Bosons with pair hopping on the sawtooth chain at filling 1

Each site of the infinite sawtooth chain (a base chain of A sites, with a tip B joined to both ends of each base bond) holds any number of bosons, n = b†b. An A site (1/2 of all) has 2 tip bonds and 2 base bonds, and a B site has 2 tip bonds.
H = −Σ_tip K_ij − ½ Σ_base K_ij + Σ u_i, with K_ij = b_i†b_j + ¼b_i†²b_j² + h.c. and u = 2n(n − 1).
Bound e, the lowest energy per site at mean density ⟨n⟩ = 1.

Bounds and percentage ranges are rounded outwards (lower ends down, upper ends up). Gaps and other percentages come from the printed numbers.

Anderson's bound writes H as a sum of overlapping cluster Hamiltonians h, each at least its lowest level. A chemical potential handles the density: replacing u by v = u + 0.6n shifts e by 0.6. Each h conserves N = Σ n, so small N can be diagonalized (levels at or near the minimum are rounded down, to certified floors). For the tail of large N, h is bounded by a sum of one-site floors, since K_ij ≤ κ_i + κ_j with κ = ¾n + ¼n².
A tip bond, from A to B, has h = −K₁₂ + (1/3)v₁ + ½v₂. On |0, 2⟩, |1, 1⟩, |2, 0⟩ it is [2.6, −√2, −1/2; −√2, 1/2, −√2; −1/2, −√2, 26/15]. For N = 0…3 the lowest levels are 0, −0.751, −1.0185, −0.704. For whole n the floor is (5/12)n² − (73/60)n ≥ 0.7n − 13/6 on A and 0.75n² − 1.45n ≥ 0.7n − 1.4 on B, so h ≥ 0.7N − 107/30, which is at least −0.7667 from N = 4 on.
A base bond has h = −½K₁₂ + (1/6)(v₁ + v₂). On |1, 1⟩, |2, 0⟩ (symmetrized) it is [0.2, −1; −1, 37/60]. For N = 0…4 the lowest levels are 0, −0.4, −0.6132, −0.6127, −0.404. For whole n the floor is (5/24)n² − (73/120)n ≥ 0.3n − 59/60 on each end, so h ≥ 0.3N − 59/30, which is at least −0.4667 from N = 5 on.
So e ≥ −0.6 − 1.0185 + 1/2 × (−0.6132) ≥ −1.926.

For the star of bonds around an A site, let h be 0.88u + 0.18n at the centre, plus the mean of u + 0.29n − 2K over its 2 tip neighbours, plus the mean of 0.12u + 0.11n − 0.5K over its 2 base neighbours. For N = 0…8 the lowest levels are 0, −1.298, −2.049, −2.429, −2.629, −2.7247, −2.7244, −2.63, −2.445, and none is below −2.170 from there to N = 16. For whole n the floor is 1.135n² − 3.455n ≥ 0.4n − 3.17 on the centre, 0.75n² − 1.605n ≥ 0.4n − 1.255 on each of 2 tips and 0.0575n² − 0.2525n ≥ 0.4n − 1.845 on each of 2 tips, so h ≥ 0.4N − 9.37, which is at least −2.57 from N = 17 on. The stars add up to H with u replaced by u + 0.29n, so e ≥ −0.29 + 1/2 × (−2.7247) ≥ −1.653.

Trial states bound e from above. The best Gutzwiller product of one-site states that was found has probabilities P(0), P(1), … ≈ 0.235, 0.493, 0.221, 0.045, 0.006, <0.001, … with |⟨b⟩| = 1.01 on A, and 0.299, 0.521, 0.156, 0.022, 0.002, <0.001, … with |⟨b⟩| = 0.91 on B. From its unrounded amplitudes, on-site energy 1.255 and hopping −2.717 give e ≤ −1.462. Products of clusters of 2 sites, holding 1/2 of the tip bonds, give −1.485. Matrix-product states of bond dimension 2, 4, 8 and 12 give −1.549, −1.566, −1.568 and −1.568.

In the table, a cluster's bonds first have equal weights within a class, each with its share of its ends. Then each u, n and bond gets its own weight. The chemical potential is optimized for every entry. Sectors up to the listed N (lower for a row's smaller clusters) are certified one by one, on symmetric states, which hold the lowest level by Perron–Frobenius. A double star is a bond and every bond that touches it. A star's rim is the bonds among its tips. 'With all neighbours' adds every adjacent site, and all bonds among them. Gaps from the reweighted bounds to −1.568 are relative to T = 2.68, the size of the hopping energy in the matrix-product state.
clusters | sites | N ≤ | states in the largest sector | e ≥ (equal) | e ≥ (reweighted) | gap | seconds
bonds | 2, 2 | 24 | 25 | −1.926 | −1.918 | 13% | 0.2
triangles | 3 | 8 | 25 | −1.749 | −1.749 | 6.8% | 0.05
stars | 5, 3 | 16 | 1485 | −1.691 | −1.653 | 3.2% | 0.8
stars with their rims | 5, 3 | 13 | 1204 | −1.688 | −1.644 | 2.8% | 0.6
double stars | 5, 7 | 21 | 148148 | −1.632 | −1.611 | 1.6% | 110
triangles with all neighbours | 7 | 21 | 148148 | −1.625 | −1.609 | 1.5% | 87
bonds with all neighbours | 5, 7 | 21 | 148148 | −1.638 | −1.610 | 1.6% | 65

Once averaged over the lattice's symmetries, a state has the same ⟨n⟩, ⟨u⟩ and ⟨K⟩ throughout each class, and reweighting exploits that. The optimum of the equally weighted triangles with all neighbours has these uncertified averages:
part | averages | its best share of the class's u or K
α: 2 A sites of degree 4 | ⟨n⟩ = 1.09, ⟨u⟩ = 1.37 | 0.90
β: 1 B site of degree 2 | ⟨n⟩ = 0.91, ⟨u⟩ = 0.79 | 0.56
γ: 2 B sites of degree 2 | ⟨n⟩ = 0.92, ⟨u⟩ = 0.80 | 0.44
δ: 2 A sites of degree 2 | ⟨n⟩ = 1.08, ⟨u⟩ = 1.26 | 0.10
2 tip bonds α–β | ⟨K⟩ = 2.09 | 0.54
1 base bond α–α | ⟨K⟩ = 2.28 | 0.51
2 tip bonds α–γ | ⟨K⟩ = 2.11 | 0.39
2 base bonds α–δ | ⟨K⟩ = 2.33 | 0.49
2 tip bonds γ–δ | ⟨K⟩ = 2.14 | 0.07
After reweighting, ⟨u⟩ = 1.37 on A sites, ⟨u⟩ = 0.81 on B sites, ⟨K⟩ = 2.12 on tip bonds and ⟨K⟩ = 2.33 on base bonds. Leaving the weights of n, of u or of the bonds unoptimized gives −1.610, −1.624 or −1.624. With all weights free, also making equivalent sites agree on every P(n) up to n = 4 adds nothing visible. At the reweighted optimum (−1.609) the 7-site cluster has N = 7 and 8 with weights 0.91 and 0.09. Thus −1.609 ≤ e ≤ −1.568, and the Gutzwiller bound is too high by 3.9% to 5.5% of T.

With the hopping scaled by s, using reweighted stars with their rims:
s | e ≥ | Gutzwiller e ≤ | its largest |⟨b⟩|
1/4 | −0.089 | 0.000 | 0
1/2 | −0.435 | −0.267 | 0.87
3/4 | −0.994 | −0.814 | 0.97
5/4 | −2.339 | −2.163 | 1.04
As e is concave in s, the true hopping energy at s = 1 is at least (−2.339 + 1.568)/0.25 = −3.084 and at most (−1.568 + 0.994)/0.25 = −2.296.